Ground state of 3 logarithmic charges on the interval (−1, 3) beside 3 fixed charges

3 classical unit charges move on the interval (−1, 3), with the pair energy −ln|x − x′|. Each also has the energy U(x) = −5 ln|x + 1| − ln|x| − (1/2) ln|x − 3|, from a charge 5 fixed at −1, a charge 1 fixed at 0 and a charge 1/2 fixed at 3. Find the lowest energy E₀, and how many charges lie on each side of 0.

Bounds, including the cost of any other n, are rounded outwards (lower ones down, upper ones up). Gaps come from the printed bounds.

With the order fixed, and the number n of charges left of 0, every term is convex, so the energy lies above its tangent plane and a stationary point is that sector's minimum. Following Stieltjes, let y = Π(x − x_i). The force on x_i from the other mobile charges is y″/(2y′), and must equal U′ = −5/(x + 1) − 1/x − (1/2)/(x − 3). So (x³ − 2x² − 3x)y″ + (13x² − 33x − 6)y′ vanishes at all 3 zeros of y, and is a multiple of y. The leading power fixes the factor as 45x + λ, with λ still free.

Moving 45xy to the left leaves a tridiagonal eigenvalue problem for λ:
1 ↦ −45x
x ↦ −32x² − 33x − 6
x² ↦ −17x³ − 70x² − 18x
x³ ↦ −111x³ − 36x²
The leading minors of λ minus this matrix, by the three-term recursion, are
λ
λ² + 33λ − 270
λ³ + 103λ² + 1464λ − 18900
λ⁴ + 214λ³ + 12285λ² + 123408λ − 1932660

The last has 4 real roots. Each gives a y with a different n, as isolating its zeros in interval arithmetic shows, so every sector is covered. Σx and E use the unrounded zeros.
λ | Σx | zeros | n | E, at least
−123.907 | −0.759 | −0.459, −0.229, −0.071 | 3 | 12.1320
−71.286 | 2.336 | −0.343, −0.107, 2.787 | 2 | −2.8685
−26.931 | 4.945 | −0.189, 2.271, 2.863 | 1 | −12.7610
8.125 | 7.007 | 1.667, 2.447, 2.893 | 0 | −18.234292
Each sector attains its E, so −18.234292 ≤ E₀ ≤ −18.234291, with n = 0. Any other n costs at least 5.4 more. For n = 0, y ≈ x³ − 7.007x² + 15.98x − 11.80.

Cluster bounds, for comparison. Averaging over all subsets of m charges, E is 6/(m(m − 1)) times the mean energy of a subset in the weaker field tU, with t = (m − 1)/2. The same equation gives a subset's minimum. The last column is the gap per pair, relative to the unit coupling.
m | t | best positions | minimum | factor | lower bound | gap
2 | 1/2 | 1.812, 2.859 | −6.38246 | 3 | −19.148 | 30%